Barta's bound for the Heisenberg model on a 14-site fragment of the simple cubic lattice

For 14 spins 1/2, H = Σ Sᵢ·Sⱼ over 18 bonds: 1–2, 1–6, 2–7, 3–4, 3–6, 4–7, 5–6, 6–7, 6–8, 7–9, 8–9, 8–11, 8–13, 9–10, 9–12, 9–14, 11–12, 13–14. Bound the lowest energy E with total Sᶻ = 1, and the step from E to the lowest energy with Sᶻ = 2.

Bounds are rounded outwards (lower ones down, upper ones up) unless marked “about”. Errors and the step's range come from the printed bounds.

Rotating the sublattice {2,4,6,9,11,13} by π about z (Marshall) makes every exchange element −1/2, so E ≥ min Hψ/ψ for any ψ > 0 on the 3003 configurations with 6 spins down. By Lieb–Mattis the ground state has spin (8 − 6)/2 = 1, so E is its energy. If a counts antiparallel bonds, ψ = 1 has Hψ/ψ = 4.5 − a. As a is at most 18 and averages 18×2×6×8/(14×13) = 864/91, −13.5 ≤ E ≤ −4.994.

Take ψ = tᵃ with t = 1.28. Exchanging an antiparallel bond's spins adds −½t^(the change in a) to the diagonal energy. The worst configuration at each a:
a | configurations | down spins of the worst | Hψ/ψ
18 | 1 | {2,4,6,9,11,13} | −4.5 − ½(4t⁻² + 6t⁻⁴ + 4t⁻⁵ + 4t⁻⁷) ≥ −7.776
16 | 5 | {2,3,6,9,11,13} | −3.5 − ½(t² + 5t⁻² + 2t⁻³ + 3t⁻⁴ + 4t⁻⁵ + t⁻⁷) ≥ −7.552
15 | 18 | {1,3,7,9,11,13} | −3 − ½(3t⁻¹ + 9t⁻² + 3t⁻³) ≥ −7.634
14 | 54 | {2,4,6,8,9,12} | −2.5 − ½(t² + t + 3 + 3t⁻² + 3t⁻³ + 2t⁻⁴ + t⁻⁵) ≥ −7.609
13 | 92 | {2,3,7,9,11,13} | −2 − ½(t³ + t² + t + 1 + 6t⁻² + 3t⁻³) ≥ −7.555
12 | 270 | {2,3,6,8,9,12} | −1.5 − ½(2t² + t + 4 + 3t⁻¹ + 2t⁻²) ≥ −7.561
11 | 430 | {2,4,6,8,11,13} | −1 − ½(t⁷ + 2t² + 5t⁻² + 3t⁻³) ≥ −7.695
10 | 561 | {1,6,7,8,9,12} | −0.5 − ½(2t³ + 4t² + 4) ≥ −7.874
9 | 648 | {2,3,6,8,11,13} | −½(t⁷ + 3t² + t + 2 + t⁻¹ + t⁻²) ≥ −7.609
8 | 494 | {1,3,6,8,10,11} | 0.5 − ½(t⁵ + t³ + 6t²) ≥ −7.182
7 | 286 | {1,3,6,8,11,13} | 1 − ½(t⁷ + t⁵ + 5t²) ≥ −7.629
6 | 120 | {2,4,7,9,10,12} | 1.5 − ½(t⁷ + t⁵ + t³ + 3t²) ≥ −6.539
5 | 12 | {1,2,3,5,6,10} | 2 − ½(t⁵ + t⁴ + t³ + 2t²) ≥ −3.748
4 | 10 | {1,2,4,5,6,7} | 2.5 − ½(t⁷ + t⁵ + t + 1) ≥ −3.173
3 | 2 | {1,2,3,4,6,7} | 3 − ½(t⁷ + t⁵ + t²) ≥ −2.352
So E ≥ −7.874. Raising t worsens the row a = 10, and lowering it a = 18. Numerically, those values of a hold 4.8% and 17% of the true state's weight.

For comparison, H is the sum of the stars of 2 and 5 bonds around {2,4,6,9,11,13}, with the minima −(2 + 2)/4 and −(5 + 2)/4, so E ≥ −4×1 − 2×1.75 = −7.5.

The eigenvector certifies −6.88501 ≤ E ≤ −6.88500. Barta's and Rayleigh's bounds, each optimized, with parameters counted after symmetry and errors relative to that upper end:
  tᵃ (1 parameter): −7.825 (14%) and −6.316 (8.3%)
  a factor per bond and site (10 parameters): −7.345 (6.7%) and −6.702 (2.7%)
  + pairs at distance 2 (21 parameters, 0.2 s): −7.162 (4.0%) and −6.812 (1.1%)
  + all pairs (27 parameters, 0.2 s): −7.125 (3.5%) and −6.862 (0.33%)
Rayleigh's best t is about 1.398, and at its unrounded value Barta's bound is about −11.8.

With 5 spins down, such functions give [−6.328, −6.048]. So by them alone the step lies between −6.328 + 6.862 = 0.534 and −6.048 + 7.125 = 1.077. That sector's eigenvector certifies [−6.08247, −6.08246], and the two eigenvectors narrow the difference to [0.80253, 0.80255].